The vertical singlet–triplet gap of NH₂CHCHCHCH₂, by partitioning

C₄H₇N is the planar all-trans zigzag NH₂–CH–CH–CH–CH₂, numbered 1 to 5 in that order. Its chain bonds lie in the yz plane at ±30° to +y, with the even atoms towards +z, and all its angles are 120°. It has N1–C2 = 1.37, C2–C3 = 1.36, C3–C4 = 1.45, C4–C5 = 1.35, N–H = 1.01 and C–H = 1.09 Å. Ĥ is the Coulomb Hamiltonian of 6 π electrons (32 more are frozen) in 5 orbitals: π₁² π₂² π₃² of Hartree–Fock (RHF) in cc-pVDZ, and the 2 virtual π combinations closest to the STO-3G space. Its rounded integrals define a finite-basis problem, not the continuum one. Energies are in mEh, with totals counted from E(RHF) = −209.964 Eh. The Fock levels are π₁ −503 (54% on N1), π₂ −397 (37% on C4), π₃ −260 (29% each on C3 and C5), π₄ 246 (35% on C2) and π₅ 403 (33% on C4). Percentages are uncertified weights of orbitals on atoms and, below, of vectors in excitations i → a of the RHF determinant (only the largest are listed). The active orbitals are then relaxed to minimize the mean energy of the two states below (CASSCF), and keep their names.

Bound G = E(triplet) − E(singlet) between the lowest states of each spin in these orbitals (labels in Cs), from growing sets of perturbatively selected configurations. Bounds are rounded outwards. Widths are taken from the printed bounds; other table entries, intermediate steps and diagnostics use unrounded values.

As an exception, the bounds on G come from the printed bounds on the two energies. The Ritz bound U is rounded up.

Each set starts from the heaviest configuration in its spin's lowest state, as found by an untimed diagonalization. The kept configurations give a Ritz bound U, with residual r. Replacing Ĥ's block among the others by anything smaller gives a lower bound, as a small Schur complement. Two choices are a flat floor q, and a scaled diagonal U + κ(D − U), with D each configuration's mean energy. The best q and κ are found from that whole block, and proved by Cholesky factorizations. For small r, the scaled bound is usually about U − e₂/κ, where e₂ = Σr²/(D − U) is the second-order correction.

The singlet (50 ¹A′ states) starts from RHF's occupations. Its largest second-order terms are 11.5 (π₃² → π₄²), 9.78 (π₂ π₃ → π₄ π₅) and 5.09 (π₃² → π₅²). With a residual norm of 177.44 and q = 198, the flat bound is 100.24 − √(97.76² + 177.44²) ≈ −102.4.
kept | ms | U | ‖r‖ | q | flat bound | e₂ | κ | scaled bound | state that limits κ
1 | 4 | 2.5 | 177 | 198 | −102.4 | 42.8 | 0.35 | −86.6 | 25% π₃² → π₄²
2 | 3 | −8.6 | 167 | 227 | −97.1 | 33.0 | 0.45 | −72.6 | 15% π₂ π₃ → π₄ π₅
5 | 3 | −26.7 | 131 | 231 | −85.8 | 18.2 | 0.53 | −60.5 | 21% π₁ π₂ → π₄²
9 | 4 | −37.1 | 102 | 240 | −79.0 | 10.1 | 0.57 | −56.5 | 20% π₁ π₂ → π₄²
15 | 4 | −43.8 | 75.6 | 349 | −60.0 | 4.56 | 0.64 | −51.5 | 14% π₁² → π₄ π₅
22 | 5 | −48.0 | 37.7 | 354 | −52.2 | 1.07 | 0.70 | −49.8 | 15% π₂ → π₄
With 15 kept, the scaled bound is 2.1 under the uncertified −49.399, and the flat one 11. Plain U − e₂ is no bound: with 1 kept it gives −40.3, above that −49.399.

The triplet (45 ³A′ states) starts from π₃ → π₄. Its largest second-order terms are 26.6 (π₂ → π₅), 5.53 (π₂ π₃ → π₄²) and 4.85 (π₃² → π₄ π₅). With a residual norm of 158.17 and q = 143, the flat bound is 137.98 − √(5.02² + 158.17²) ≈ −20.3.
kept | ms | U | ‖r‖ | q | flat bound | e₂ | κ | scaled bound | state that limits κ
1 | 4 | 133.0 | 158 | 143 | −20.3 | 60.9 | 0.05 | −12.5 | 46% π₂ → π₄
2 | 3 | 108.7 | 135 | 148 | −8.9 | 30.4 | 0.18 | 21.1 | 43% π₂ → π₄
4 | 3 | 98.3 | 121 | 228 | 23.9 | 20.9 | 0.44 | 56.4 | 42% π₃ → π₅
8 | 3 | 83.6 | 89.6 | 239 | 37.2 | 9.87 | 0.51 | 63.0 | 43% π₃ → π₅
15 | 3 | 79.2 | 78.1 | 261 | 42.2 | 7.29 | 0.61 | 65.5 | 25% π₁ π₂ → π₄ π₅
20 | 4 | 74.4 | 58.1 | 575 | 66.8 | 3.47 | 0.64 | 68.3 | 38% π₁ π₂ → π₄ π₅
With 15 kept, the scaled bound is 4.6 under the uncertified 70.077, and the flat one 28. Plain U − e₂ is no bound: with 1 kept it gives 72.1, above that 70.077. Ignoring the signs outside the kept 15, as Gershgorin's discs do, would cut κ from 0.61 to 0.05.

Row by row, with the better lower bound, G lies in [−15.0, 219.6], [29.7, 181.3], [83.1, 158.8], [100.1, 140.1], [109.3, 130.7] and [116.3, 124.2]. The last is [3.16, 3.38] eV, with a width of 6.6% of the uncertified |G| = 119.5 mEh. In this space the singlet is lower, as row 2 is the first to show.

Varying C3–C4, with new orbitals and about 45% kept:
C3–C4 | singlet | energy | triplet | energy | G
1.30 Å | ¹A′, 90% RHF's occupations | [−25.9, −24.2] | ³A′, 88% π₃ → π₄ | [72.6, 79.6] | [96.8, 105.5]
1.45 Å | ¹A′, 91% RHF's occupations | [−49.8, −48.0] | ³A′, 84% π₃ → π₄ | [68.3, 74.4] | [116.3, 124.2]
1.60 Å | ¹A′, 91% RHF's occupations | [−40.2, −39.0] | ³A′, 77% π₃ → π₄ | [92.1, 97.6] | [131.1, 137.8]
1.70 Å | ¹A′, 91% RHF's occupations | [−24.9, −23.6] | ³A′, 72% π₃ → π₄ | [114.5, 119.1] | [138.1, 144.0]

So G rises at each step from 1.30 Å to 1.70 Å.